The octupole polarizability of a two-scale Coulomb well, in three dimensions

One particle moves in the 3D continuum with H = −½∇² + V and V = −1/(4r) + [15/32 − 3/(4r)]/[1 + (1/4) exp(3r/4)]. The positive function ψ = exp(−r) + (1/4) exp(−r/4) solves Hψ = Eψ with E = −1/32, and so is the ground state. For W = r³ P₃(cos θ), bound α = 2⟨Wψ|(H − E)⁻¹|Wψ⟩/⟨ψ|ψ⟩ from both sides, using only averages in ψ. Bounds are rounded outwards. Widths are taken from the printed bounds; other table entries, intermediate steps and diagnostics use unrounded values.

As an exception, percentages come from the printed numbers.

The density ψ² has ⟨r⁴⟩ ≈ 3315.05, ⟨r⁵⟩ ≈ 46017.3, ⟨r⁶⟩ ≈ 733839, ⟨r⁷⟩ ≈ 1.31919×10⁷ and ⟨r⁸⟩ ≈ 2.63703×10⁸. With u = rψ′/ψ, ⟨u²r⁴⟩ ≈ 46194.8, ⟨u²r⁵⟩ ≈ 826756 and ⟨u²r⁶⟩ ≈ 1.64989×10⁷, and by parts ⟨2urᵏ⟩ = −(k + 3)⟨rᵏ⟩. The angular factor Y = P₃(cos θ) has mean square 1/7, and −r²∇²Y = 12Y.

For a trial response Fψ, the energy above E is ½⟨|∇F|²⟩, so Hylleraas's principle reads α ≥ ⟨4FW − |∇F|²⟩. With F = f(r)Y this is (1/7)⟨4fr³ − f′² − 12f²/r²⟩. The best multiple of r³ gives Kirkwood's α ≥ (1/7)×(1.4677×10⁶)²/69616 ≈ 4.420×10⁶. Adding r⁴ gives the matrix [69616.1, 1.10442×10⁶; 1.10442×10⁶, 2.05475×10⁷] and source v = (1.46768×10⁶, 2.63838×10⁷), so f = 4.833 r³ + 1.024 r⁴ and α ≥ (1/7)×(3.41175×10⁷) ≈ 4.8739×10⁶.

From above, take any flow J that carries the induced charge, −∇·(ψ²J) = 2ψ²W. Then ⟨4FW − |∇F|²⟩ = ⟨|J|² − |J − ∇F|²⟩, so α ≤ ⟨|J|²⟩ (Thomson's principle), with no need for a gap. For J = aY r̂ + br∇Y, any a(r) fixes 12b = 2r⁴ + ra′ + (2 + 2u)a, and α ≤ (1/7)⟨a² + 12b²⟩. A purely angular flow gives α ≤ (1/21)⟨r⁸⟩ ≈ 1.256×10⁷. For a = cr², the bound is (1/84)[1.05481×10⁹ − 2×(7.33839×10⁶)c + Bc²], with B = 4×46194.8 − 28×3315.05 ≈ 91958. At c ≈ 79.80 it is α ≤ 5.586×10⁶. Two terms have B = [91957.7, 1.46633×10⁶; 1.46633×10⁶, 2.71023×10⁷] and the source 5v, so a = 15.93 r² + 4.006 r³ and α ≤ 4.8750×10⁶.

With n terms on each side (powers 3, 4, 5, 6, … in f, and one lower in a):
n | ms | α ≥ | α ≤ | width/α
1 | 1 | 4420000 | 5590000 | 24%
2 | 3 | 4873900 | 4875000 | 0.023%
3 | 4 | 4874200 | 4874960 | 0.016%
4 | 8 | 4874430 | 4874920 | 0.010%
6 | 17 | 4874660 | 4874830 | 0.0035%
8 | 31 | 4874713 | 4874751 | 0.00078%
12 | 74 | 4874717.3 | 4874724.7 | 0.00015%

Before rounding, the width is exactly ⟨|J − ∇F|²⟩. The flow accounts for 61% of it at n = 1 and 25% at n = 2. Kirkwood's value, 4.42032×10⁶, is 9.3% too low. Read backwards with the last row, Unsöld's α ≤ 2⟨W²⟩/Δ limits the gap Δ from E to this channel's spectrum to at most 0.04302, which says less than the continuum's threshold, 1/32 above E.